Barta's bound for the Heisenberg model on a 20-site fragment of the honeycomb lattice

For 20 spins 1/2, H = Σ Sᵢ·Sⱼ over 23 bonds: 1–3, 2–4, 3–4, 3–6, 4–7, 5–6, 5–10, 6–11, 7–8, 7–12, 8–13, 9–10, 10–15, 11–12, 11–16, 12–17, 13–14, 13–18, 15–16, 16–19, 17–18, 17–20, 19–20. Bound the lowest energy E with total Sᶻ = 0, and the step from E to the lowest energy with Sᶻ = 1.

Bounds are rounded outwards (lower ones down, upper ones up) unless marked “about”. Errors and the step's range come from the printed bounds.

Rotating the sublattice {1,4,6,8,10,12,14,16,18,20} by π about z (Marshall) makes every exchange element −1/2, so E ≥ min Hψ/ψ for any ψ > 0 on the 184,756 configurations with 10 spins down. By Lieb–Mattis the ground state has spin (10 − 10)/2 = 0, so E is its energy. If a counts antiparallel bonds, ψ = 1 has Hψ/ψ = 5.75 − a. As a is at most 23 and averages 23×2×10×10/(20×19) = 230/19, −17.25 ≤ E ≤ −6.355.

Take ψ = tᵃ with t = 1.35. Exchanging an antiparallel bond's spins adds −½t^(the change in a) to the diagonal energy. The worst configuration at each a:
a | configurations | down spins of the worst | Hψ/ψ
23 | 2 | {2,3,5,7,9,11,13,15,17,19} | −5.75 − ½(5t⁻² + 10t⁻³ + 8t⁻⁴) ≥ −10.359
21 | 20 | {1,4,5,7,9,11,13,15,17,19} | −4.75 − ½(3 + 2t⁻¹ + 5t⁻² + 8t⁻³ + 3t⁻⁴) ≥ −10.440
20 | 92 | {1,2,6,7,9,11,13,15,17,19} | −4.25 − ½(t + 4 + t⁻¹ + 5t⁻² + 7t⁻³ + 2t⁻⁴) ≥ −10.391
19 | 358 | {2,3,5,7,9,12,13,15,17,19} | −3.75 − ½(t⁴ + 6t⁻¹ + 7t⁻² + 4t⁻³ + t⁻⁴) ≥ −10.517
18 | 1236 | {1,2,6,7,10,12,13,15,17,19} | −3.25 − ½(t² + t + 4 + 5t⁻¹ + 4t⁻² + 3t⁻³) ≥ −10.396
17 | 3476 | {2,3,6,8,9,12,13,15,17,19} | −2.75 − ½(2t + 8 + 6t⁻¹ + t⁻²) ≥ −10.597
16 | 8098 | {1,2,5,7,10,12,13,16,17,19} | −2.25 − ½(t³ + 2t² + 5 + 5t⁻¹ + t⁻² + 2t⁻³) ≥ −10.336
15 | 15,004 | {1,4,5,7,9,11,13,16,18,19} | −1.75 − ½(2t³ + t² + 8 + 4t⁻¹) ≥ −10.604
14 | 23,026 | {1,2,5,7,9,11,12,13,16,19} | −1.25 − ½(t⁴ + t³ + 3t² + 3 + 4t⁻¹ + t⁻² + t⁻³) ≥ −10.334
13 | 29,140 | {1,4,5,7,10,12,14,15,17,19} | −0.75 − ½(t⁴ + 2t³ + 2t² + 2t + 3 + 2t⁻¹ + t⁻²) ≥ −10.559
12 | 30,194 | {3,4,6,7,9,11,13,16,18,19} | −0.25 − ½(3t³ + 5t² + 2 + 2t⁻¹) ≥ −10.238
11 | 27,900 | {2,3,6,8,9,11,13,16,18,19} | 0.25 − ½(t⁴ + 4t³ + 3t² + 3) ≥ −10.566
10 | 21,558 | {2,3,4,6,9,11,13,16,18,19} | 0.75 − ½(2t⁴ + 3t³ + 3t² + t + 1) ≥ −10.171
9 | 13,684 | {1,3,6,8,9,11,13,16,18,19} | 1.25 − ½(2t⁴ + 4t³ + 3t²) ≥ −9.727
8 | 6942 | {2,3,4,6,11,13,14,15,16,18} | 1.75 − ½(2t⁴ + 5t³ + t²) ≥ −8.634
7 | 2890 | {2,4,7,9,10,11,12,14,15,16} | 2.25 − ½(3t⁴ + 3t³ + t²) ≥ −7.335
6 | 900 | {5…14} | 2.75 − ½(4t⁴ + 2t³) ≥ −6.354
5 | 188 | {5…12,15,16} | 3.25 − ½(3t⁴ + 2t³) ≥ −4.193
4 | 46 | {1…10} | 3.75 − ½(2t⁴ + 2t³) ≥ −2.032
3 | 2 | {1,3,5,6,9,10,11,15,16,19} | 4.25 − ½(2t⁴ + t²) ≥ 0.017
So E ≥ −10.604. Raising t worsens the row a = 15, and lowering it a = 17. Numerically, those values of a hold 9.6% and 17% of the true state's weight.

For comparison, H is the sum of the stars of 1, 2 and 3 bonds around {1,4,6,8,10,12,14,16,18,20}, with the minima −(1 + 2)/4, −(2 + 2)/4 and −(3 + 2)/4, so E ≥ −2×0.75 − 3×1 − 5×1.25 = −10.75.

The eigenvector certifies −9.22651 ≤ E ≤ −9.22650. Barta's and Rayleigh's bounds, each optimized, with parameters counted after symmetry and errors relative to that upper end:
  tᵃ (1 parameter, 0.3 s): −10.598 (15%) and −8.759 (5.1%)
  a factor per bond (13 parameters, 0.7 s): −10.116 (9.6%) and −8.939 (3.1%)
  + pairs at distance 2 (31 parameters, 1 s): −9.966 (8.0%) and −9.029 (2.1%)
  + all pairs (90 parameters, 10 s): −9.620 (4.3%) and −9.141 (0.93%)
Rayleigh's best t is about 1.548, and at its unrounded value Barta's bound is about −15.5.

With 9 spins down, such functions give [−9.521, −9.015]. So by them alone the singlet–triplet gap lies between −9.521 + 9.141 = −0.38 and −9.015 + 9.62 = 0.605, which doesn't even show its sign. That sector's eigenvector certifies [−9.07777, −9.07776], and the two eigenvectors narrow the difference to [0.14873, 0.14875].